Is there a complete gap above band 1 of a centred rectangular lattice with plane group cm?

An atom in the infinite continuum has H = −∇² + V with

V = 3 cos x cos y − 2.5 sin 2y.

The coordinates are the phases bᵢ·r of the conventional cell's reciprocal basis, so ∇² = ∂x² + 0.5∂y², with energies in units of ħ²b₁²/2m. Reciprocal vectors G = (h, j) have integer entries with h + j even, and |G|² = h² + 0.5j². Bound Δ = min E₂(k) − max E₁(k), over the whole Brillouin zone of the primitive cell.

Bounds are rounded outwards (lower ones down, upper ones up), and squared distances are rounded up. Percentages and bounds on Δ come from the printed numbers, unless marked “before rounding” or “by slope”.

Term by term V ≥ −(3×1 + 2.5×1) = −5.5, and subdividing the cell proves V ≥ v = −4.81. Treated as separate oscillators (uncertified), the wells give Δ ≈ 2.2.

well at (in units of π) | per primitive cell | V | curvatures κ | quanta √(2κ) | lowest level
(0, 1.19) | 1 | −4.81 | 2.46, 5.92 | 2.22, 3.44 | −1.98

Symmetry and time reversal leave 1/4 of the zone, a quadrilateral with corners Γ = (0, 0), (0, 1), (3/4, 0) and (1/4, 1), where |k|² ≤ 9/16. Plane waves up to a cutoff give upper bounds. On the rest H(k) ≥ d(G) = (|G| − |k|max)² − 4.81. If every d exceeds −0.3, subtracting Σ V|G⟩⟨G|V/(d + 0.3) over them (Schur) gives a lower matrix, whose levels below −0.3 are lower bounds at every k. Where a coarse search puts the edges, the two matrices give:

G² up to | waves | least d | E₁ at (3/4, 0) | E₂ at (1/2, 1/2)
4 | 9 | (√5.5 − 0.750)² − 4.81 ≈ −2.3 | ≤ −1.81, no lower bound | ≤ −0.08, no lower bound
9.5 | 23 | (√12 − 0.750)² − 4.81 ≈ 2.6 | [−2.265, −2.189] | [−0.593, −0.493]
22 | 51 | (√24 − 0.750)² − 4.81 ≈ 12.4 | [−2.20826, −2.20817] | [−0.52203, −0.52191]

With 51 waves, the symmetry points and corners show that Δ ≤ −0.52 + 2.21 = 1.69:

k | levels for V = 0 | E₁ | E₂
Γ | 0, 3/2 (×4) | [−2.23, −2.22] | [−0.38, −0.37]
(1/2, 1/2) | 3/8 (×2) | [−2.21, −2.20] | [−0.53, −0.52]
(0, 1) | 1/2 (×2) | [−2.21, −2.20] | [−0.42, −0.41]
(3/4, 0) | 9/16 (×3) | [−2.21, −2.20] | [−0.48, −0.47]

In between, use that H(k) − |k|² is affine in k. Cut the domain into six cells and freeze the lowest state of each centre. Its energy is at least E₁ and convex in k, so the corners prove E₁ ≤ −2.07:

corners | top Ritz value there
Γ, (0, 1), (1/8, 1/2) | −2.09, −2.07, −2.20
Γ, (3/8, 0), (1/2, 1/2) | −2.12, −2.19, −2.10
Γ, (1/2, 1/2), (1/8, 1/2) | −2.12, −2.10, −2.19
(1/8, 1/2), (0, 1), (1/4, 1) | −2.15, −2.17, −2.17
(1/8, 1/2), (1/2, 1/2), (1/4, 1) | −2.17, −2.15, −2.14
(3/8, 0), (3/4, 0), (1/2, 1/2) | −2.16, −2.14, −2.15

For E₂, cut the domain afresh, and in each cell add to the lower matrix a large multiple of the projector on the centre's lowest state. That has rank one, so the least eigenvalue μ is still at most E₂. For any point c, μ − |k − c|² is concave in k, so its least value at the corners bounds the whole cell. With rounded entries this gives E₂ ≥ −0.63:

corners | μ there | c | squared distance to c | least difference
Γ, (0, 1), (1/4, 1) | −0.39, −0.42, −0.51 | (0.15, 0.61) | 0.21, 0.10, 0.09 | −0.60
Γ, (1/4, 1/4), (1/8, 1/2) | −0.40, −0.48, −0.42 | (0.23, 0.23) | 0.08, 0.01, 0.05 | −0.49
Γ, (3/8, 0), (1/2, 1/2) | −0.46, −0.51, −0.58 | (0.33, 0.33) | 0.17, 0.06, 0.05 | −0.63
(1/8, 1/2), (1/2, 1/2), (1/4, 1) | −0.45, −0.57, −0.48 | (0.44, 0.63) | 0.11, 0.02, 0.11 | −0.59
(1/4, 1/4), (1/2, 1/2), (1/8, 1/2) | −0.46, −0.57, −0.45 | (0.47, 0.5) | 0.08, 0.01, 0.12 | −0.58
(3/8, 0), (3/4, 0), (1/2, 1/2) | −0.53, −0.52, −0.53 | (0.55, 0.19) | 0.05, 0.06, 0.06 | −0.59

Conversely, E₁ ≥ −2.20826 at (3/4, 0) and E₂ ≤ −0.52191 at (1/2, 1/2), so Δ ≤ 1.68635. The slack is the distance to that, as a share of its size. Now bisect the worst cell repeatedly, each half keeping its parent's bound if that is better. Here the corner values and distances aren't rounded. For comparison, the last column uses only that √(E + 4.81) has slope at most 1 in k, with at least as many cells.

cells | max E₁ ≤ | min E₂ ≥ | Δ ≥ | slack | time | Δ ≥, by slope
2 + 2 | −1.97 | −0.77 | 1.20 | 29% | 13 ms | −1.82
6 + 6 | −2.07 | −0.62 | 1.45 | 14% | 60 ms | −0.83
24 + 24 | −2.182 | −0.531 | 1.651 | 2.1% | 0.3 s | 0.46
100 + 100 | −2.2035 | −0.5226 | 1.6809 | 0.32% | 1.1 s | 1.12
400 + 400 | −2.20782 | −0.52203 | 1.68579 | 0.033% | 4.0 s | 1.43

So 1.68579 ≤ Δ ≤ 1.68635, and the gap is complete. Before rounding, the cutoff's uncertainty in the two levels behind the upper bound makes up 36% of this interval. The cells that could still hold the edges are too spread out to locate them. The oscillator estimate is about 1.3 times the gap.

The same proof at other depths gives:

V scaled by | max E₁ | min E₂ | Δ
0.25 | [0.04, 0.05] | [0.40, 0.41] | [0.35, 0.37]
0.5 | [−0.63, −0.61] | [0.24, 0.25] | [0.85, 0.88]
0.75 | [−1.39, −1.38] | [−0.08, −0.07] | [1.30, 1.32]
1 | [−2.20826, −2.20782] | [−0.52203, −0.52191] | [1.68579, 1.68635]